Raising a lower bound one three-body moment at a time: one Ge–H σ bond and one Ge–N σ bond of the molecule [NH2][GeH3] with its N–Ge bond stretched to 3.30 Å

The molecule GeH₅N (SMILES [NH2][GeH3]), with its N–Ge bond stretched from 1.81 to 3.30 Å. Bond lengths in Å: Ge–H5 1.51. We keep 4 electrons in 4 localized RHF/def2-SVP orbitals, and freeze the other 40. Filled in the mean field: 1 = σ(N–Ge), 2 = σ(Ge–H5). Empty: 3 = σ*(N–Ge), 4 = σ*(Ge–H5).

Let a_p and b_p remove an up and a down electron from orbital p, and E_pq = a_p†a_q + b_p†b_q. Then H = Σ h_pq E_pq + ½ Σ (pq|rs) (E_pq E_rs − δ_qr E_ps) is defined by these rounded integrals, with h_pq = h_qp and (pq|rs) = (qp|rs) = (rs|pq). Any others are set to zero. That can drop small repulsion integrals, apart from their mean field, which we add to h. With that and the rounding, this H is only a model of the active space. Energies are in millihartree.
h11 = −1118, h22 = −1549, h33 = −1008, h44 = −909, h12 = −17, h13 = 26, h14 = −43, h23 = 21, h24 = 40, h34 = 76
(11|11) = 417, (11|22) = 197, (11|33) = 346, (11|44) = 211, (22|22) = 571, (22|33) = 257, (22|44) = 480, (33|33) = 342, (33|44) = 262, (44|44) = 448
(12|12) = 7, (13|13) = 134, (14|14) = 14, (23|23) = 16, (24|24) = 113, (34|34) = 19
(11|12) = 8, (11|13) = 100, (11|14) = −21, (11|23) = −17, (11|24) = 23, (11|34) = −29, (22|12) = −12, (22|13) = −67, (22|14) = 40, (22|23) = 7, (22|24) = −82, (22|34) = 11, (33|12) = 6, (33|13) = 30, (33|14) = −8, (33|23) = −6, (33|24) = 31, (33|34) = −11, (44|12) = −7, (44|13) = −63, (44|14) = 32, (44|24) = −70, (44|34) = 10
(12|13) = −7, (12|14) = 3, (12|23) = −8, (12|24) = 16, (12|34) = −8, (13|14) = −26, (13|24) = −12, (13|34) = −16, (14|23) = −5, (14|24) = −8, (14|34) = −5, (23|34) = 14, (24|34) = −6

E₀ is the lowest energy of this finite-basis H for N↑ = 2 up and N↓ = 2 down electrons. Write u_p = a_p†a_p and d_p = b_p†b_p for the occupations. ⟨H⟩ is linear in the moments, the expectation values of normal-ordered products, which make up the reduced density matrices (RDMs). As H is real, we can take the state to be real, so that a product and its adjoint have the same moment. We also average every state over exchanging up and down, so that ⟨d1⟩ = ⟨u1⟩ and so on. Minimizing ⟨H⟩ over all values of the moments that meet a chosen set of necessary conditions is a semidefinite program, and gives a lower bound (the variational 2-RDM method, or bootstrap).

The N-representability conditions that we impose are:
- Sum rules: ⟨(N↑ − 2)X⟩ = ⟨(N↓ − 2)X⟩ = 0, where X is 1, a_p†a_q or b_p†b_q.
- Products of occupations have the moments of some probability distribution over determinants. Any other moment has the box bounds ±0.5.
- The square O†O has ⟨O†O⟩ ≥ 0 for every real combination O of the operators in a chosen basis, so that their moment matrix ⟨A†B⟩ is positive semidefinite. It has a block for each way of changing N↑ and N↓, up to exchanging them: a†a (with b†b and 1), a†b, aa, ba, a†a†, a†b†, a and a†. Complete blocks give the P (pair), Q (hole pair) and G (particle–hole) conditions.

This H is small enough to diagonalize, so we do that first. To make a trial state, we take the main kets of the exact lowest state, and optimize and round their amplitudes. This trial state, which we don't normalize, gives an upper bound. In its kets, pq creates the singlet pair a_p†b_q† + a_q†b_p†, and pp creates a_p†b_p†.
ψ = 100|11 22⟩ − 37|22 33⟩ − 9|11 44⟩ − 8|13 22⟩ + 8|22 34⟩ + 4|33 44⟩ + 2|14 22⟩ − 2|22 44⟩ − |12 34⟩ − |12 44⟩ + |13 44⟩ + |14 33⟩
Its energy is U ≈ −3637.372, and its correlation energy, counted from its first ket, is 65. The orbitals hold 1.73, 1.98, 0.26 and 0.03 electrons. By the gap we mean U minus the lower bound, and by a gain or loss a rise or fall of the lower bound.

Let T be a product that moves one or two electrons, and let Π project on a pattern of occupations of some spin orbitals that T leaves alone, its spectators. The Cauchy–Schwarz inequality gives |⟨ΠT⟩| ≤ √(⟨ΠT†T⟩⟨ΠTT†⟩), which is the condition from a 2×2 moment matrix. For T = a1†a2, say, T†T = u2(1 − u1) and TT† = u1(1 − u2). So the right side has the probabilities of the determinants that ΠT acts on and leads to, and our distribution gives both. With one spectator for a T that moves two electrons, or two for a T that moves one, the left sides for all the patterns share a single new three-body moment z: the average of T times the spectators' occupations. Each confines z to an interval, and if the intervals don't meet, the minimizer is ruled out.

We start with these operators in the basis:
Complete blocks: a†a†, a†b†
We also impose all these inequalities whose left sides have only one- and two-body moments: those with no spectator, and with one for a T that moves one electron, leaving out any whose ΠT vanishes on every determinant. The bound is then −3665.65.

At each step we add one three-body moment with its inequalities. A candidate's conflict is the highest lower end of its intervals minus the lowest upper end, which is never positive in a true state. We work it out for every new moment whose patterns can all occur. Where it is positive, we shortlist the moments with the largest conflicts, the best by a cheap score that uses ψ, and a few at random. We try each candidate by solving again, and keep the best. Those that we show or work through are picked afterwards: the winner, and a random sample of the others. Choices are made before rounding, and ties or very near ties are broken arbitrarily. Gains, losses and computed bounds follow from the rounded gaps, so a very small gain or loss shows as zero. Moments, matrix entries, weights and other diagnostics are each rounded from unrounded values, so they can disagree in the last digits, or show as zero when small. Numbers are computed in floating point unless they are called proved. Proved bounds are rounded outwards, and the windows between them come from the printed numbers, as do percentages. By the minimizer we mean the optimal moments, taken near their analytic centre if they aren't unique.

Step 1. The gap is 28.28. We try 16 candidates, and show 11.
The minimizer's likeliest determinants, leaving out mirror images, have these probabilities (and in ψ): u1u2d1d2 0.74 (0.85), u2u3d2d3 0.13 (0.12), u1u2d2d3 0.018 (0.0054), u1u4d1d4 0.016 (0.0069), u2u3d2d4 0.010 (0.0054), u1u2d2d4 0.010 (0.0003), u3u4d3d4 0.0086 (0.0014).
(a) Take T = a1†a3 and z = ⟨d1d3T⟩. The minimizer has ⟨T⟩ = −0.106 (−0.04 in ψ; coefficient 104 in ⟨H⟩, counting every term with this moment), ⟨d1T⟩ = −0.145 (−0.07 in ψ; coefficient 400 in ⟨H⟩) and ⟨d3T⟩ = −0.011 (0.03 in ψ; coefficient 120 in ⟨H⟩).
For d1 = 1 and d3 = 1, |z| ≤ √(0 × 0) = 0.000.
For d1 = 1 and d3 = 0, |⟨d1T⟩ − z| ≤ √(0.0273 × 0.766) = 0.145, so −0.290 ≤ z ≤ 0.000.
For d1 = 0 and d3 = 1, |⟨d3T⟩ − z| ≤ √(0.136 × 0.0273) = 0.061, so −0.072 ≤ z ≤ 0.050.
For d1 = 0 and d3 = 0, |⟨T⟩ − ⟨d1T⟩ − ⟨d3T⟩ + z| ≤ √(0.010 × 0.010) = 0.010, so −0.060 ≤ z ≤ −0.040.
The conflict is 0.040, and adding z gains 6.19.
(b) Take T = a2†a4 and z = ⟨d1d3T⟩. The minimizer has ⟨T⟩ = 0.042 (0.00 in ψ; coefficient 160 in ⟨H⟩), ⟨d1T⟩ = 0.060 (0.00 in ψ; coefficient 92 in ⟨H⟩) and ⟨d3T⟩ = −0.051 (0.00 in ψ; coefficient 124 in ⟨H⟩).
For d1 = 1 and d3 = 1, |z| ≤ √(0 × 0) = 0.000.
For d1 = 1 and d3 = 0, |⟨d1T⟩ − z| ≤ √(0.0255 × 0.768) = 0.140, so −0.080 ≤ z ≤ 0.200.
For d1 = 0 and d3 = 1, |⟨d3T⟩ − z| ≤ √(0.0182 × 0.145) = 0.051, so −0.102 ≤ z ≤ 0.000.
For d1 = 0 and d3 = 0, |⟨T⟩ − ⟨d1T⟩ − ⟨d3T⟩ + z| ≤ √(0 × 0.021) = 0.000, so −0.033 ≤ z ≤ −0.033.
The conflict is 0.033, and adding z gains 5.68.
Other candidates:
T | spectators | conflict | gain
a1†a3 | d1, d4 | 0.042 | 0.51
a1†a3 | d2, d4 | 0.039 | 6.19
a1†a4 | u3, d4 | 0.016 | 1.32
a2†a3 | u1, d3 | 0.00088 | 0.00
a2†a4 | d2, d4 | 0.034 | 5.68
a1†a2†a4a3 | d4 | 0.069 | 1.27
a1†b2†b3a3 | d1 | 0.060 | 0.57
a1†b2†b3a3 | d4 | 0.060 | 0.57
a1†b2†b4a4 | u3 | 0.051 | 0.54
We keep T = a1†a3 with spectators d1 and d3.

Step 2. The gap is 22.09. We try 16 candidates, and show 9.
(a) Take T = a2†a4 and z = ⟨d1d4T⟩. The minimizer has ⟨T⟩ = 0.035 (0.00 in ψ; coefficient 160 in ⟨H⟩), ⟨d1T⟩ = 0.047 (0.00 in ψ; coefficient 92 in ⟨H⟩) and ⟨d4T⟩ = 0.023 (0.000 in ψ; coefficient −280 in ⟨H⟩).
For d1 = 1 and d4 = 1, |z| ≤ √(0.011 × 0.0015) = 0.004.
For d1 = 1 and d4 = 0, |⟨d1T⟩ − z| ≤ √(0.00048 × 0.79) = 0.019, so 0.028 ≤ z ≤ 0.066.
For d1 = 0 and d4 = 1, |⟨d4T⟩ − z| ≤ √(0.0117 × 0.022) = 0.016, so 0.007 ≤ z ≤ 0.039.
For d1 = 0 and d4 = 0, |⟨T⟩ − ⟨d1T⟩ − ⟨d4T⟩ + z| ≤ √(0.00117 × 0.14) = 0.013, so 0.022 ≤ z ≤ 0.048.
The conflict is 0.024, and adding z gains 0.76.
(b) Take T = a2†a4 and z = ⟨d2d4T⟩. The minimizer has ⟨T⟩ = 0.035 (0.00 in ψ; coefficient 160 in ⟨H⟩), ⟨d2T⟩ = 0.038 (0.00 in ψ; coefficient −328 in ⟨H⟩) and ⟨d4T⟩ = 0.023 (0.000 in ψ; coefficient −280 in ⟨H⟩).
For d2 = 1 and d4 = 1, |z| ≤ √(0 × 0.022) = 0.000.
For d2 = 1 and d4 = 0, |⟨d2T⟩ − z| ≤ √(0.00149 × 0.93) = 0.037, so 0.001 ≤ z ≤ 0.075.
For d2 = 0 and d4 = 1, |⟨d4T⟩ − z| ≤ √(0.022 × 0.0015) = 0.006, so 0.017 ≤ z ≤ 0.029.
For d2 = 0 and d4 = 0, |⟨T⟩ − ⟨d2T⟩ − ⟨d4T⟩ + z| ≤ √(0.00016 × 0.00047) = 0.000, so 0.026 ≤ z ≤ 0.026.
The conflict is 0.026, and adding z gains 4.78.
Other candidates:
T | spectators | conflict | gain
a2†a4 | d1, d2 | 0.033 | 0.31
a1†a2†a4a3 | d3 | 0.042 | 0.43
a1†b1†b4a4 | u2 | 0.038 | 0.21
a1†b2†b4a3 | u2 | 0.050 | 0.60
a1†b2†b4a3 | u4 | 0.050 | 0.60
a1†b4†b2a4 | u3 | 0.00060 | 0.02
a2†b4†b3a4 | u3 | 0.00095 | 0.00
We keep T = a2†a4 with spectators d2 and d4.

Step 3. The gap is 17.31. We try 14 candidates, and show 7.
The off-diagonal moments that lower the minimizer's energy most, relative to ψ, are ⟨d1a1†a3⟩ = −0.11 (−0.07 in ψ; coefficient 400 in ⟨H⟩), ⟨a3†a4⟩ = −0.056 (−0.028 in ψ; coefficient 304 in ⟨H⟩), ⟨a2†b2†b4a4⟩ = −0.121 (−0.091 in ψ; coefficient 226 in ⟨H⟩) and ⟨a1†b1†b3a3⟩ = −0.334 (−0.318 in ψ; coefficient 268 in ⟨H⟩).
(a) Take T = a2†a4 and z = ⟨d1d4T⟩. The minimizer has ⟨T⟩ = −0.005 (0.000 in ψ; coefficient 160 in ⟨H⟩), ⟨d1T⟩ = 0.013 (0.000 in ψ; coefficient 92 in ⟨H⟩) and ⟨d4T⟩ = 0.009 (0.000 in ψ; coefficient −280 in ⟨H⟩).
For d1 = 1 and d4 = 1, |z| ≤ √(0.0057 × 0.00025) = 0.001.
For d1 = 1 and d4 = 0, |⟨d1T⟩ − z| ≤ √(0.00025 × 0.80) = 0.014, so −0.001 ≤ z ≤ 0.027.
For d1 = 0 and d4 = 1, |⟨d4T⟩ − z| ≤ √(0.0125 × 0.016) = 0.014, so −0.005 ≤ z ≤ 0.023.
For d1 = 0 and d4 = 0, |⟨T⟩ − ⟨d1T⟩ − ⟨d4T⟩ + z| ≤ √(0.00028 × 0.15) = 0.006, so 0.021 ≤ z ≤ 0.033.
The conflict is 0.020, and adding z gains 0.48.
(b) Take T = a2†b2†b4a4 and z = ⟨u3T⟩. The minimizer has ⟨T⟩ = −0.1205 (−0.091 in ψ; coefficient 226 in ⟨H⟩).
For u3 = 1, |z| ≤ √(0.00964 × 0.1457) = 0.0375.
For u3 = 0, |⟨T⟩ − z| ≤ √(0.005742 × 0.798) = 0.0677, so −0.1882 ≤ z ≤ −0.0528.
The conflict is 0.0153, and adding z gains 0.92.
Other candidates:
T | spectators | conflict | gain
a2†a4 | d2, d3 | 0.020 | 0.48
a1†a2†a4a3 | d2 | 0.082 | 1.38
a1†b1†b4a4 | u2 | 0.037 | 0.13
a1†b1†b4a4 | u3 | 0.037 | 0.13
a1†b4†b2a3 | u4 | 0.028 | 0.40
We keep T = a1†a2†a4a3 with spectator d2.

Step 4. The gap is 15.93. We try 13 candidates, and show 10.
The minimizer's likeliest determinants, leaving out mirror images, have these probabilities (and in ψ): u1u2d1d2 0.78 (0.85), u2u3d2d3 0.14 (0.12), u1u2d2d3 0.012 (0.0054), u1u2d2d4 0.010 (0.0003), u2u3d2d4 0.0074 (0.0054), u1u4d1d4 0.0037 (0.0069), u3u4d3d4 0.0037 (0.0014).
(a) Take T = a3†a4 and z = ⟨u1d1T⟩. The minimizer has ⟨T⟩ = −0.0565 (−0.028 in ψ; coefficient 304 in ⟨H⟩), ⟨u1T⟩ = 0.0000 (0.00000 in ψ; coefficient −12 in ⟨H⟩) and ⟨d1T⟩ = −0.0118 (−0.001 in ψ; coefficient −116 in ⟨H⟩).
For u1 = 1 and d1 = 1, |z| ≤ √(0.0040 × 0.00053) = 0.0015.
For u1 = 1 and d1 = 0, |⟨u1T⟩ − z| ≤ √(0.0053 × 0.00060) = 0.0018, so −0.0018 ≤ z ≤ 0.0018.
For u1 = 0 and d1 = 1, |⟨d1T⟩ − z| ≤ √(0.01209 × 0.0123) = 0.0122, so −0.0240 ≤ z ≤ 0.0004.
For u1 = 0 and d1 = 0, |⟨T⟩ − ⟨u1T⟩ − ⟨d1T⟩ + z| ≤ √(0.00864 × 0.1429) = 0.0351, so 0.0096 ≤ z ≤ 0.0798.
The conflict is 0.0092, and adding z gains 0.95.
(b) Take T = a1†b2†b4a3 and z = ⟨u2T⟩. The minimizer has ⟨T⟩ = 0.073 (0.01 in ψ; coefficient −48 in ⟨H⟩).
For u2 = 1, |z| ≤ √(0.00033 × 0.80) = 0.016.
For u2 = 0, |⟨T⟩ − z| ≤ √(0.0068 × 0) = 0.000, so 0.073 ≤ z ≤ 0.073.
The conflict is 0.057, and adding z gains 0.89.
Other candidates:
T | spectators | conflict | gain
a2†a3 | d1, d4 | 0.015 | 0.04
a2†a4 | d1, d2 | 0.011 | 0.01
a2†a4 | d1, d4 | 0.021 | 0.47
a2†a4 | d3, d4 | 0.015 | 0.30
a1†b2†b4a3 | u4 | 0.057 | 0.89
a2†b3†b4a4 | u3 | 0.0062 | 0.04
a1†b4†b2a3 | u2 | 0.030 | 0.44
a1†b4†b2a3 | u4 | 0.030 | 0.44
We keep T = a3†a4 with spectators u1 and d1.

Step 5. The gap is 14.98. We try 15 candidates, and show 8.
(a) Take T = a2†a4 and z = ⟨d1d4T⟩. The minimizer has ⟨T⟩ = −0.0051 (0.000 in ψ; coefficient 160 in ⟨H⟩), ⟨d1T⟩ = 0.0123 (0.000 in ψ; coefficient 92 in ⟨H⟩) and ⟨d4T⟩ = 0.0084 (0.000 in ψ; coefficient −280 in ⟨H⟩).
For d1 = 1 and d4 = 1, |z| ≤ √(0.0069 × 0.00013) = 0.0009.
For d1 = 1 and d4 = 0, |⟨d1T⟩ − z| ≤ √(0.000338 × 0.807) = 0.0165, so −0.0042 ≤ z ≤ 0.0288.
For d1 = 0 and d4 = 1, |⟨d4T⟩ − z| ≤ √(0.00998 × 0.0145) = 0.0120, so −0.0036 ≤ z ≤ 0.0204.
For d1 = 0 and d4 = 0, |⟨T⟩ − ⟨d1T⟩ − ⟨d4T⟩ + z| ≤ √(0.000263 × 0.142) = 0.0061, so 0.0197 ≤ z ≤ 0.0319.
The conflict is 0.0188, and adding z gains 0.40.
(b) Take T = a1†b2†b4a3 and z = ⟨u2T⟩. The minimizer has ⟨T⟩ = 0.074 (0.01 in ψ; coefficient −48 in ⟨H⟩).
For u2 = 1, |z| ≤ √(0.00026 × 0.81) = 0.015.
For u2 = 0, |⟨T⟩ − z| ≤ √(0.0071 × 0.00013) = 0.001, so 0.073 ≤ z ≤ 0.075.
The conflict is 0.058, and adding z gains 0.85.
Other candidates:
T | spectators | conflict | gain
a2†a3 | u1, d3 | 0.00060 | 0.00
a3†a4 | d1, d2 | 0.0056 | 0.20
a3†a4 | d2, d4 | 0.0054 | 0.19
a1†b2†b4a3 | d1 | 0.039 | 0.32
a3†b3†b4a4 | u2 | 0.026 | 0.44
a1†b4†b2a3 | u2 | 0.027 | 0.39
We keep T = a1†b2†b4a3 with spectator u2.

Step 6. The gap is 14.13. We try 15 candidates, and show 6.
(a) Take T = a1†a2 and z = ⟨u3d4T⟩. The minimizer has ⟨T⟩ = 0.0174 (0.000 in ψ; coefficient −68 in ⟨H⟩), ⟨u3T⟩ = 0.0080 (−0.001 in ψ; coefficient 24 in ⟨H⟩) and ⟨d4T⟩ = 0.0094 (0.000 in ψ; coefficient −28 in ⟨H⟩).
For u3 = 1 and d4 = 1, |z| ≤ √(0.0085 × 0.00053) = 0.0021.
For u3 = 1 and d4 = 0, |⟨u3T⟩ − z| ≤ √(0.144 × 0.001130) = 0.0128, so −0.0048 ≤ z ≤ 0.0208.
For u3 = 0 and d4 = 1, |⟨d4T⟩ − z| ≤ √(0.00256 × 0.0079) = 0.0045, so 0.0049 ≤ z ≤ 0.0139.
For u3 = 0 and d4 = 0, |⟨T⟩ − ⟨u3T⟩ − ⟨d4T⟩ + z| ≤ √(0.0145 × 0.00112) = 0.0040, so −0.0040 ≤ z ≤ 0.0040.
The conflict is 0.0028, and adding z gains 0.02.
(b) Take T = a2†a4 and z = ⟨u3d3T⟩. The minimizer has ⟨T⟩ = −0.0102 (0.000 in ψ; coefficient 160 in ⟨H⟩), ⟨u3T⟩ = −0.0003 (0.0001 in ψ; coefficient 68 in ⟨H⟩) and ⟨d3T⟩ = −0.0254 (−0.001 in ψ; coefficient 124 in ⟨H⟩).
For u3 = 1 and d3 = 1, |z| ≤ √(0.00518 × 0.1320) = 0.0261.
For u3 = 1 and d3 = 0, |⟨u3T⟩ − z| ≤ √(0.00320 × 0.0210) = 0.0082, so −0.0085 ≤ z ≤ 0.0079.
For u3 = 0 and d3 = 1, |⟨d3T⟩ − z| ≤ √(0.00176 × 0.0133) = 0.0048, so −0.0302 ≤ z ≤ −0.0206.
For u3 = 0 and d3 = 0, |⟨T⟩ − ⟨u3T⟩ − ⟨d3T⟩ + z| ≤ √(0.007242 × 0.798) = 0.0760, so −0.0915 ≤ z ≤ 0.0605.
The conflict is 0.0121, and adding z gains 0.03.
Other candidates:
T | spectators | conflict | gain
a2†a3 | d1, d2 | 0.015 | 0.33
a2†a3 | d1, d4 | 0.016 | 0.10
a2†a4 | d1, d4 | 0.012 | 0.14
a3†b3†b4a4 | u1 | 0.029 | 0.49
We keep T = a3†b3†b4a4 with spectator u1.

Step 7. The gap is 13.64. We try 18 candidates, and show 9.
The minimizer's likeliest determinants, leaving out mirror images, have these probabilities (and in ψ): u1u2d1d2 0.79 (0.85), u2u3d2d3 0.13 (0.12), u1u2d2d3 0.013 (0.0054), u2u3d2d4 0.0079 (0.0054), u1u2d2d4 0.0067 (0.0003), u1u4d1d4 0.0063 (0.0069), u3u4d3d4 0.0048 (0.0014).
(a) Take T = a1†b4†b2a3 and z = ⟨u4T⟩. The minimizer has ⟨T⟩ = 0.031 (0.000 in ψ; coefficient −48 in ⟨H⟩).
For u4 = 1, |z| ≤ √(0.00078 × 0.0071) = 0.002.
For u4 = 0, |⟨T⟩ − z| ≤ √(0.14 × 0) = 0.000, so 0.031 ≤ z ≤ 0.031.
The conflict is 0.029, and adding z gains 0.41.
(b) Take T = a1†b4†b3a3 and z = ⟨d1T⟩. The minimizer has ⟨T⟩ = 0.0423 (−0.01 in ψ; coefficient −64 in ⟨H⟩).
For d1 = 1, |z| ≤ √(0.00081 × 0.0063) = 0.0023.
For d1 = 0, |⟨T⟩ − z| ≤ √(0.1303 × 0.00736) = 0.0310, so 0.0113 ≤ z ≤ 0.0733.
The conflict is 0.0090, and adding z gains 0.44.
Other candidates:
T | spectators | conflict | gain
a1†a2 | u3, d2 | 0.0010 | 0.07
a2†a3 | d1, d4 | 0.014 | 0.11
a2†a4 | u1, d1 | 0.0094 | 0.02
a2†a4 | d2, d3 | 0.015 | 0.18
a2†a4 | d3, d4 | 0.010 | 0.10
a1†a2†a4a3 | d4 | 0.019 | 0.18
a1†b2†b3a3 | d4 | 0.019 | 0.13
We keep T = a1†b4†b3a3 with spectator d1.

Step 8. The gap is 13.20. We try 18 candidates, and show 11.
(a) Take T = a2†a4 and z = ⟨u3d3T⟩. The minimizer has ⟨T⟩ = −0.0133 (0.000 in ψ; coefficient 160 in ⟨H⟩), ⟨u3T⟩ = −0.0034 (0.000 in ψ; coefficient 68 in ⟨H⟩) and ⟨d3T⟩ = −0.0275 (−0.001 in ψ; coefficient 124 in ⟨H⟩).
For u3 = 1 and d3 = 1, |z| ≤ √(0.00480 × 0.1304) = 0.0250.
For u3 = 1 and d3 = 0, |⟨u3T⟩ − z| ≤ √(0.00430 × 0.0225) = 0.0098, so −0.0132 ≤ z ≤ 0.0064.
For u3 = 0 and d3 = 1, |⟨d3T⟩ − z| ≤ √(0.00256 × 0.0145) = 0.0061, so −0.0336 ≤ z ≤ −0.0214.
For u3 = 0 and d3 = 0, |⟨T⟩ − ⟨u3T⟩ − ⟨d3T⟩ + z| ≤ √(0.004757 × 0.796) = 0.0615, so −0.0791 ≤ z ≤ 0.0439.
The conflict is 0.0082, and adding z gains 0.02.
(b) Take T = a1†b2†b3a3 and z = ⟨d1T⟩. The minimizer has ⟨T⟩ = 0.0515 (0.00 in ψ; coefficient 0 in ⟨H⟩).
For d1 = 1, |z| ≤ √(0.000957 × 0.788) = 0.0275.
For d1 = 0, |⟨T⟩ − z| ≤ √(0.00480 × 0.0086) = 0.0064, so 0.0451 ≤ z ≤ 0.0579.
The conflict is 0.0176, and adding z gains 0.14.
Other candidates:
T | spectators | conflict | gain
a2†a3 | d1, d4 | 0.012 | 0.09
a2†a3 | d2, d4 | 0.010 | 0.22
a2†a4 | d1, d4 | 0.016 | 0.18
a2†a4 | d3, d4 | 0.011 | 0.10
a3†a4 | d3, d4 | 0.00079 | 0.01
a1†b2†b3a3 | d4 | 0.018 | 0.14
a2†b2†b4a4 | u1 | 0.0076 | 0.43
a1†b3†b4a4 | u3 | 0.0036 | 0.06
a1†b4†b2a3 | u4 | 0.027 | 0.39
We keep T = a2†b2†b4a4 with spectator u1.

Step 9. The gap is 12.77. We try 14 candidates, and show 8.
(a) Take T = a1†a2†a4a3 and z = ⟨d4T⟩. The minimizer has ⟨T⟩ = 0.0502 (0.00 in ψ; coefficient −28 in ⟨H⟩).
For d4 = 1, |z| ≤ √(0.00568 × 0.0078) = 0.0067.
For d4 = 0, |⟨T⟩ − z| ≤ √(0.000772 × 0.796) = 0.0248, so 0.0254 ≤ z ≤ 0.0750.
The conflict is 0.0187, and adding z gains 0.18.
(b) Take T = a1†b4†b2a3 and z = ⟨u2T⟩. The minimizer has ⟨T⟩ = 0.033 (0.000 in ψ; coefficient −48 in ⟨H⟩).
For u2 = 1, |z| ≤ √(0.15 × 0) = 0.000.
For u2 = 0, |⟨T⟩ − z| ≤ √(0.00077 × 0.0081) = 0.002, so 0.031 ≤ z ≤ 0.035.
The conflict is 0.031, and adding z gains 0.45.
Other candidates:
T | spectators | conflict | gain
a1†a4 | d1, d3 | 0.0042 | 0.42
a2†a3 | d3, d4 | 0.013 | 0.04
a1†a4†a3a2 | d2 | 0.020 | 0.32
a2†b2†b3a3 | u1 | 0.022 | 0.05
a2†b2†b3a3 | u4 | 0.022 | 0.05
a2†b3†b4a3 | d2 | 0.0031 | 0.09
We keep T = a1†b4†b2a3 with spectator u2.

Step 10. The gap is 12.32. We try 16 candidates, and show 7.
The minimizer's likeliest determinants, leaving out mirror images, have these probabilities (and in ψ): u1u2d1d2 0.78 (0.85), u2u3d2d3 0.13 (0.12), u1u2d2d3 0.018 (0.0054), u2u3d2d4 0.0084 (0.0054), u1u2d2d4 0.0082 (0.0003), u1u4d1d4 0.0050 (0.0069), u1u4d3d4 0.0029 (0.0001).
(a) Take T = a1†a2 and z = ⟨d1d4T⟩. The minimizer has ⟨T⟩ = 0.01880 (0.000 in ψ; coefficient −68 in ⟨H⟩), ⟨d1T⟩ = 0.00417 (0.0008 in ψ; coefficient 32 in ⟨H⟩) and ⟨d4T⟩ = 0.01067 (0.000 in ψ; coefficient −28 in ⟨H⟩).
For d1 = 1 and d4 = 1, |z| ≤ √(0.001104 × 0.00527) = 0.00241.
For d1 = 1 and d4 = 0, |⟨d1T⟩ − z| ≤ √(0.02677 × 0.000508) = 0.00369, so 0.00048 ≤ z ≤ 0.00786.
For d1 = 0 and d4 = 1, |⟨d4T⟩ − z| ≤ √(0.01128 × 0.003913) = 0.00664, so 0.00403 ≤ z ≤ 0.01731.
For d1 = 0 and d4 = 0, |⟨T⟩ − ⟨d1T⟩ − ⟨d4T⟩ + z| ≤ √(0.1392 × 0.001030) = 0.01197, so −0.01593 ≤ z ≤ 0.00801.
The conflict is 0.00162, and adding z gains 0.02.
(b) Take T = a1†a4†a3a2 and z = ⟨d2T⟩. The minimizer has ⟨T⟩ = −0.038 (0.00 in ψ; coefficient 16 in ⟨H⟩).
For d2 = 1, |z| ≤ √(0.16 × 0.00122) = 0.014.
For d2 = 0, |⟨T⟩ − z| ≤ √(0.0021 × 0.0081) = 0.004, so −0.042 ≤ z ≤ −0.034.
The conflict is 0.020, and adding z gains 0.33.
Other candidates:
T | spectators | conflict | gain
a2†a3 | u4, d1 | 0.015 | 0.11
a2†a3 | d1, d2 | 0.022 | 0.18
a2†a3 | d3, d4 | 0.019 | 0.05
a2†a4 | d2, d3 | 0.015 | 0.19
a2†b2†b3a3 | u4 | 0.021 | 0.06
We keep T = a1†a4†a3a2 with spectator d2.

Step 11. The gap is 11.99. We try 16 candidates, and show 10.
Take T = a2†b3†b2a4 and z = ⟨d1T⟩. The minimizer has ⟨T⟩ = 0.00271 (0.0000 in ψ; coefficient 0 in ⟨H⟩).
For d1 = 1, |z| ≤ √(0.000197 × 0.00119) = 0.00048.
For d1 = 0, |⟨T⟩ − z| ≤ √(0.00316 × 0.000995) = 0.00177, so 0.00094 ≤ z ≤ 0.00448.
The conflict is 0.00046, and adding z gains 0.01.
Other candidates:
T | spectators | conflict | gain
a2†a3 | u1, d1 | 0.012 | 0.07
a2†a3 | d1, d2 | 0.021 | 0.13
a2†a3 | d1, d4 | 0.026 | 0.07
a2†a4 | u1, d3 | 0.011 | 0.04
a2†a4 | u3, d3 | 0.011 | 0.04
a2†a4 | d2, d3 | 0.014 | 0.16
a2†a4 | d3, d4 | 0.010 | 0.13
a1†b2†b3a4 | d1 | 0.016 | 0.01
a1†b3†b4a4 | d1 | 0.0040 | 0.06
We keep T = a2†a4 with spectators d2 and d3.

Step 12. The gap is 11.83. We try 14 candidates, and show 9.
(a) Take T = a1†a4 and z = ⟨d2d4T⟩. The minimizer has ⟨T⟩ = 0.0329 (0.012 in ψ; coefficient −172 in ⟨H⟩), ⟨d2T⟩ = 0.0311 (0.011 in ψ; coefficient 160 in ⟨H⟩) and ⟨d4T⟩ = −0.0078 (0.000 in ψ; coefficient 128 in ⟨H⟩).
For d2 = 1 and d4 = 1, |z| ≤ √(0.00161 × 0.0074) = 0.0035.
For d2 = 1 and d4 = 0, |⟨d2T⟩ − z| ≤ √(0.01688 × 0.7997) = 0.1162, so −0.0851 ≤ z ≤ 0.1473.
For d2 = 0 and d4 = 1, |⟨d4T⟩ − z| ≤ √(0.0060 × 0.00055) = 0.0018, so −0.0096 ≤ z ≤ −0.0060.
For d2 = 0 and d4 = 0, |⟨T⟩ − ⟨d2T⟩ − ⟨d4T⟩ + z| ≤ √(0 × 0.00013) = 0.0000, so −0.0096 ≤ z ≤ −0.0096.
The conflict is 0.0061, and adding z gains 0.57.
(b) Take T = a1†b1†b4a4 and z = ⟨u3T⟩. The minimizer has ⟨T⟩ = −0.0492 (−0.017 in ψ; coefficient 28 in ⟨H⟩).
For u3 = 1, |z| ≤ √(0.0024 × 0.00013) = 0.0006.
For u3 = 0, |⟨T⟩ − z| ≤ √(0.001609 × 0.783) = 0.0355, so −0.0847 ≤ z ≤ −0.0137.
The conflict is 0.0131, and adding z gains 0.03.
Other candidates:
T | spectators | conflict | gain
a1†a4 | d1, d3 | 0.0061 | 0.56
a2†a3 | u4, d1 | 0.011 | 0.04
a2†a3 | d1, d2 | 0.014 | 0.10
a2†a3 | d1, d4 | 0.019 | 0.05
a1†b1†b4a4 | u2 | 0.013 | 0.03
a1†b3†b2a3 | u4 | 0.0038 | 0.07
a2†b3†b4a4 | d1 | 0.012 | 0.12
We keep T = a1†a4 with spectators d2 and d4.

Step 13. The gap is 11.26. We try 15 candidates, and show 7.
The minimizer's likeliest determinants, leaving out mirror images, have these probabilities (and in ψ): u1u2d1d2 0.79 (0.85), u2u3d2d3 0.13 (0.12), u1u2d2d3 0.015 (0.0054), u2u3d2d4 0.0082 (0.0054), u1u2d2d4 0.0068 (0.0003), u1u4d1d4 0.0056 (0.0069), u1u4d3d4 0.0021 (0.0001).
(a) Take T = a2†a3 and z = ⟨u1d1T⟩. The minimizer has ⟨T⟩ = 0.0234 (0.000 in ψ; coefficient 84 in ⟨H⟩), ⟨u1T⟩ = 0.0252 (0.000 in ψ; coefficient −40 in ⟨H⟩) and ⟨d1T⟩ = 0.0346 (0.000 in ψ; coefficient −68 in ⟨H⟩).
For u1 = 1 and d1 = 1, |z| ≤ √(0.000478 × 0.787) = 0.0194.
For u1 = 1 and d1 = 0, |⟨u1T⟩ − z| ≤ √(0.00112 × 0.0220) = 0.0050, so 0.0202 ≤ z ≤ 0.0302.
For u1 = 0 and d1 = 1, |⟨d1T⟩ − z| ≤ √(0.00249 × 0.0077) = 0.0044, so 0.0302 ≤ z ≤ 0.0390.
For u1 = 0 and d1 = 0, |⟨T⟩ − ⟨u1T⟩ − ⟨d1T⟩ + z| ≤ √(0.00281 × 0.0099) = 0.0053, so 0.0311 ≤ z ≤ 0.0417.
The conflict is 0.0117, and adding z gains 0.06.
(b) Take T = a2†a3 and z = ⟨d1d2T⟩. The minimizer has ⟨T⟩ = 0.0234 (0.000 in ψ; coefficient 84 in ⟨H⟩), ⟨d1T⟩ = 0.0346 (0.000 in ψ; coefficient −68 in ⟨H⟩) and ⟨d2T⟩ = 0.0202 (0.000 in ψ; coefficient 28 in ⟨H⟩).
For d1 = 1 and d2 = 1, |z| ≤ √(0.000478 × 0.793) = 0.0195.
For d1 = 1 and d2 = 0, |⟨d1T⟩ − z| ≤ √(0.0025 × 0.00154) = 0.0020, so 0.0326 ≤ z ≤ 0.0366.
For d1 = 0 and d2 = 1, |⟨d2T⟩ − z| ≤ √(0.00325 × 0.0302) = 0.0099, so 0.0103 ≤ z ≤ 0.0301.
For d1 = 0 and d2 = 0, |⟨T⟩ − ⟨d1T⟩ − ⟨d2T⟩ + z| ≤ √(0.00069 × 0.0017) = 0.0011, so 0.0303 ≤ z ≤ 0.0325.
The conflict is 0.0131, and adding z gains 0.10.
Other candidates:
T | spectators | conflict | gain
a2†a3 | d1, d4 | 0.011 | 0.04
a2†a3 | d3, d4 | 0.011 | 0.02
a2†a4 | u1, d3 | 0.0060 | 0.00
a1†a2†a4a3 | d4 | 0.011 | 0.11
a2†b3†b4a4 | d1 | 0.013 | 0.12
We keep T = a2†b3†b4a4 with spectator d1.

With 13 three-body moments, the bound is −3648.51 and the gap is 11.14. We stop here to keep the program small. This is what each of the earlier moments is now worth:
T | spectators | gain when added | loss if removed now
a1†a3 | d1, d3 | 6.19 | 5.21
a2†a4 | d2, d4 | 4.78 | 3.73
a1†a2†a4a3 | d2 | 1.38 | 0.50
a3†a4 | u1, d1 | 0.95 | 1.19
a1†b2†b4a3 | u2 | 0.85 | 0.41
a3†b3†b4a4 | u1 | 0.49 | 0.46
a1†b4†b3a3 | d1 | 0.44 | 0.66
a2†b2†b4a4 | u1 | 0.43 | 0.12
a1†b4†b2a3 | u2 | 0.45 | 0.59
a1†a4†a3a2 | d2 | 0.33 | 0.32
a2†a4 | d2, d3 | 0.16 | 0.20
a1†a4 | d2, d4 | 0.57 | 0.57
Adding all the 227 other such moments whose patterns can all occur would leave a gap of 9.91.
For comparison, complete P, Q and G conditions with our distribution over determinants but none of these inequalities would leave a gap of 1.092. Adding the T1 and T2 conditions as well, ⟨O†O + OO†⟩ ≥ 0 for every cubic O, would leave 0.418.

The sum-of-squares certificate for the conditions that we chose, rounded to rational numbers and verified in exact arithmetic, proves E₀ ≥ −3648.52.

With the trial state, we have proved −3648.52 ≤ E₀ ≤ −3637.37, a window of 11.15, or 17% of ψ's correlation energy. Our earlier diagonalization gave E₀ ≈ −3637.79, so the lower bound is off by 10.73 and the upper by 0.42.